Temple's bound with a proved gap for a 16-site piece of the square lattice in the Hubbard model

The sites, with one orbital each, lie on a square grid:

 1   2   3   4   5
 6   7       8   9
10  11  12  13  14
    15  16

The 21 nearest-neighbour bonds are 1–2–3–4–5, 6–7, 8–9, 10–11–12–13–14, 15–16, 1–6, 2–7, 4–8, 5–9, 6–10, 7–11, 8–13, 9–14, 11–15 and 12–16. The Hamiltonian is H = −Σ tᵢⱼhᵢⱼ + U Σ nᵢ↑nᵢ↓, where hᵢⱼ = Σσ (c†ᵢσ cⱼσ + h.c.) hops along a bond. The hopping tᵢⱼ is 0.3 on 2–7, and 1 on the other bonds, with U = 4.

With four electrons and total spin 0, this finite lattice model has 5,440 multiplets, with energies E₀ ≤ E₁ ≤ …. We bound E₀ from both sides, using only products of the Hamiltonian with vectors.

Bounds are rounded outwards: lower ones (including Temple's ρ) down, and upper ones (the mean energies) up. Differences and percentages come from the printed numbers.

Temple's inequality says that a state with mean energy m and variance σ² gives E₀ ≥ m − σ²/(ρ − m), provided that m < ρ ≤ E₁. It follows from ⟨(H − E₀)(H − ρ)⟩ ≥ 0. A Ritz value for E₁ is an upper bound, so it can't serve as ρ. But the repulsion is positive, so no level Eⱼ falls as U grows, and at U = 0 all are known. The one-electron levels are ±2.682, ±2.408, ±1.933, ±1.321, ±1.091, ±0.588, ±0.284 and 0 (twice). Listing their occupations from the lowest up, the free singlets begin:

level | occupations | energy
E₀ | 22 | −10.180
E₁ | 211 | −9.705
E₂ | 121 | −9.431
E₃ | 202 | −9.230
E₄ | 2101 | −9.093
E₅ | 112 | −8.956

The free E₁ gives ρ = −9.706, but at U = 4 the best trial state has m = −9.4505929, which is above it. So start from E₃ ≥ −9.231 and raise U in steps, with the start and the steps planned from the numerical low spectrum up to the final U. Eⱼ ≥ x means that at most j levels lie below x, so finding i of them in a window under x leaves at most j − i below the window, there and at all larger U. Residuals verify each value to 10⁻⁴ (0.05 s in all, without the planning).

U | known | eigenvalues found below that | conclusion
0.75 | E₃ ≥ −9.231 | −9.2342 | E₂ ≥ −9.235
2.5 | E₂ ≥ −9.235 | −9.2407 | E₁ ≥ −9.241

So ρ = −9.241 is valid at U = 4, whereas such a chain from E₂ is estimated to end near −9.44. The trial states are Lanczos vectors grown from the free ground singlet, which has Σ⟨nᵢ↑nᵢ↓⟩ = 0.0012 + 0.0003 + 0.0010 + 0.0244 + 0.0134 + 0.0162 + 0.0175 + 0.0527 + 0.0425 + 0.0151 + 0.0794 + 0.0186 + 0.0213 + 0.0108 + 0.0087 + 0.0042 = 0.3273, and so m ≈ −10.180 + 4×0.3273. The tridiagonal matrix begins with −8.87, −0.14, 1.51, 4.78, 0.23 on its diagonal and 2.08, 3.33, 6.89, 5.29 beside it. Lehmann's bound is Temple's for the vector of the same Krylov space that makes it highest. Widths are shares of the 0.580 that m gains in all.

Lanczos steps | m ≥ E₀ | σ² | ρ − m | Temple | width | Lehmann | width
0 | −8.871 | 4.32 | −0.370 | no bound | – | no bound | –
1 | −9.341 | 0.538 | 0.100 | −14.8 | 941% | −14.4 | 872%
2 | −9.3959 | 0.2639 | 0.1549 | −11.10 | 294% | −10.55 | 199%
3 | −9.423 | 0.0826 | 0.182 | −9.88 | 79% | −9.74 | 55%
4 | −9.436 | 0.0609 | 0.195 | −9.75 | 54% | −9.59 | 27%
6 | −9.4467 | 0.0131 | 0.2057 | −9.511 | 11% | −9.477 | 5.2%
8 | −9.4494 | 0.00369 | 0.2084 | −9.468 | 3.2% | −9.4570 | 1.3%
10 | −9.4502 | 0.00121 | 0.2092 | −9.4560 | 1.0% | −9.4525 | 0.40%
12 | −9.45047 | 0.000359 | 0.20947 | −9.4522 | 0.30% | −9.45116 | 0.12%
15 | −9.45056 | 0.000061 | 0.20956 | −9.45086 | 0.052% | −9.45069 | 0.022%
20 | −9.4505929 | 0.0000126 | 0.2095929 | −9.450654 | 0.011% | −9.450606 | 0.0023%

Taking E₀ ≈ −9.4505929, after four steps the upper bound is off by 0.015 and Temple's by 0.30. The inequality allows the admixed states to sit at ρ, 0.210 above E₀, while their typical excitation energy σ²/(m − E₀) is 0.0609/0.015 ≈ 4.1. The numerical E₁ ≈ −9.092 in place of ρ would narrow Temple's last bracket by a factor of 1.71. Temple's last bound is −9.450654, and Lehmann's best gives −9.450606 ≤ E₀ ≤ −9.4505929. This singlet is nondegenerate, with the next at least 0.2095929 higher.